⁶⁶Ni in the p3/2–f5/2–p1/2–g9/2 shell model with pairing and quadrupole forces

⁶⁶Ni is modelled as ten neutrons outside an inert ⁵⁶Ni core, in the finite basis of the orbits 1p3/2, 0f5/2, 1p1/2 and 0g9/2 at ε = 0, 0.8, 1.1 and 3.5 MeV. They interact only through pairing of time-reversed states, with G = 0.3 MeV (so that a J = 0 pair in one orbit gains (j + ½)G), and the force −0.05 MeV·(r₁r₂/b²)² P₂(cos θ₁₂) between distinct nucleons, for oscillator orbitals of length b. Bound the ground-state energy E, the lowest of 47,722 levels.

Bounds are rounded outwards (lower ones down, upper ones up). Gaps come from the printed numbers, and each set of other percentages is rounded to sum to 100%, counting any unlisted rest.

Some diagonal elements of the interaction V, in MeV:
p3/2–p3/2, J = 0, 2: −0.80, 0.12
p3/2–f5/2, J = 1…4: −0.15, −0.004, 0.15, −0.04
p3/2–p1/2, J = 1, 2: 0.20, 0.04
f5/2–f5/2, J = 0, 2, 4: −1.13, −0.02, 0.12
f5/2–p1/2, J = 2, 3: −0.03, 0.14
p1/2–p1/2, J = 0: −0.30
Between J = 0 pairs in p3/2, f5/2, p1/2, g9/2, V ≈ [−0.80, −0.78, −0.71, −0.95; −0.78, −1.13, −0.76, −1.16; −0.71, −0.76, −0.30, −0.67; −0.95, −1.16, −0.67, −1.87].

Average over all determinants of (p3/2)⁴ (f5/2)⁶. Pair counts times means of the unrounded V are 6·(−0.033) for p3/2–p3/2, 24·0.010 for p3/2–f5/2 and 15·(−0.014) for f5/2–f5/2. With Σε = 4.8, this centroid gives E ≤ 4.64.

H is the sum over 45 pairs of V + (ε₁ + ε₂)/9, whose lowest eigenvalues are at least −3.363 (J = 0⁺), −0.231 (J = 2⁺), −0.114 (J = 0⁺), −0.062 (J = 1⁺) and 0.018 (J = 2⁺). So E ≥ 45·(−3.363) ≥ −151.34. By Yang's bound one pair state holds at most 10·14/(2·22) = 35/11 pairs, so filling the multiplets gives E ≥ (35/11)·(−3.363) + (175/11)·(−0.231) + (35/11)·(−0.114) + (105/11)·(−0.062) + (145/11)·0.018 ≥ −15.10.

Minimizing ⟨H⟩ over two-body density matrices that obey necessary conditions gives a lower bound. Coupled to good angular momentum, the matrix has 65 entries. D, Q and G require ⟨O†O⟩ ≥ 0 for O = aa, a†a† and a†a, and T1 and T2 require ⟨O†O + OO†⟩ ≥ 0 for a†a†a† and a†a†a, in blocks labelled by the rank and parity of O. Where a row's optimum clearly violates a block not yet imposed, one is named.
conditions | blocks, largest size | E ≥ | gap | violated eigenvalue | time
D | 13, 6 | −151.292 | 6328% | G(1⁺): −4.9 | 20 ms
DQ | 26, 6 | −150.601 | 6299% | G(1⁺): −4.0 | 40 ms
DG | 29, 9 | 1.355 | 35% | Q(2⁺): −0.18 | 60 ms
DQG | 42, 9 | 1.698 | 21% | T2(1/2⁻): −0.086 | 80 ms
+T1 | 63, 16 | 1.727 | 20% | T2(1/2⁻): −0.049 | 0.2 s
+T2 | 88, 50 | 2.119 | 3.9% | – | 0.8 s
From above, Hartree–Fock (90 ms) gives 4.640, seniority 0 (23 states, 10 ms) gives 2.283 and diagonalization in the better parity sector (23,884 states, 0.7 s) gives 2.214. So 2.119 ≤ E ≤ 2.214 MeV, with the lower bound from the +T2 row, whose own certificate isn't printed. Gaps to that upper bound are shares of 2.426 MeV, the trial state's gain below the centroid.

In the trial state, the DQG certificate's squares make up its gap of 0.516 MeV (D 52%, G 26%, Q 22%). Of its 16 G blocks, these matter most. Listed, from unrounded values, are the lowest eigenvalue at the DQ optimum, the MeV lost if the block is dropped, its squares' value in the trial state, and the main transitions in its leading square.
block | eigenvalue | loss | value | transitions
(1⁺) | −4.00 | 1.2 | 0.01 | 75% g9/2→g9/2, 13% f5/2→f5/2, 9% p3/2→p3/2
(3⁺) | −4.00 | 0.42 | 0.02 | 100% g9/2→g9/2
(3⁻) | −3.58 | 0.064 | 0.02 | 74% g9/2→p3/2, 22% g9/2→f5/2
(4⁻) | −3.58 | 0.041 | 0.02 | 51% g9/2→p3/2, 42% g9/2→p1/2, 4% p1/2→g9/2
(2⁺) | −4.00 | 0.041 | 0.04 | 39% p1/2→p3/2, 23% f5/2→p3/2, 16% p1/2→f5/2
(2⁻) | −3.58 | 0.030 | 0.01 | 94% g9/2→f5/2, 6% f5/2→g9/2
(5⁻) | −3.58 | 0.0050 | 0.01 | 57% g9/2→p1/2, 24% g9/2→f5/2, 10% g9/2→p3/2

The orbits' occupations (uncertified), and the number of pairs in the fullest J = 0 state, with I the total spin:
optimum | p3/2 | f5/2 | p1/2 | g9/2 | pairs | ⟨I²⟩
DQ | 2.00 | 3.00 | 1.00 | 4.00 | 45.00 | −1068.0
DQG | 3.28 | 4.25 | 0.98 | 1.49 | 2.36 | 0.0
+T1 | 3.33 | 4.32 | 0.94 | 1.41 | 2.35 | 0.0
+T2 | 3.47 | 4.50 | 0.96 | 1.07 | 2.14 | 0.2
Hartree–Fock | 4.00 | 6.00 | 0 | 0 | 1.00 | 0
seniority 0 | 3.52 | 4.62 | 0.96 | 0.91 | 2.09 | 0
diagonalization | 3.49 | 4.57 | 0.96 | 0.98 | 2.11 | 0

With ⟨H⟩ ≤ 2.22 added, the last rung proves that the lowest state has, on average, 3.13 to 3.73 nucleons in p3/2, 4.03 to 4.99 in f5/2, 0.62 to 1.30 in p1/2 and 0.66 to 1.52 in g9/2. So f5/2 holds at least 1.01 fewer than the 6 of simple filling.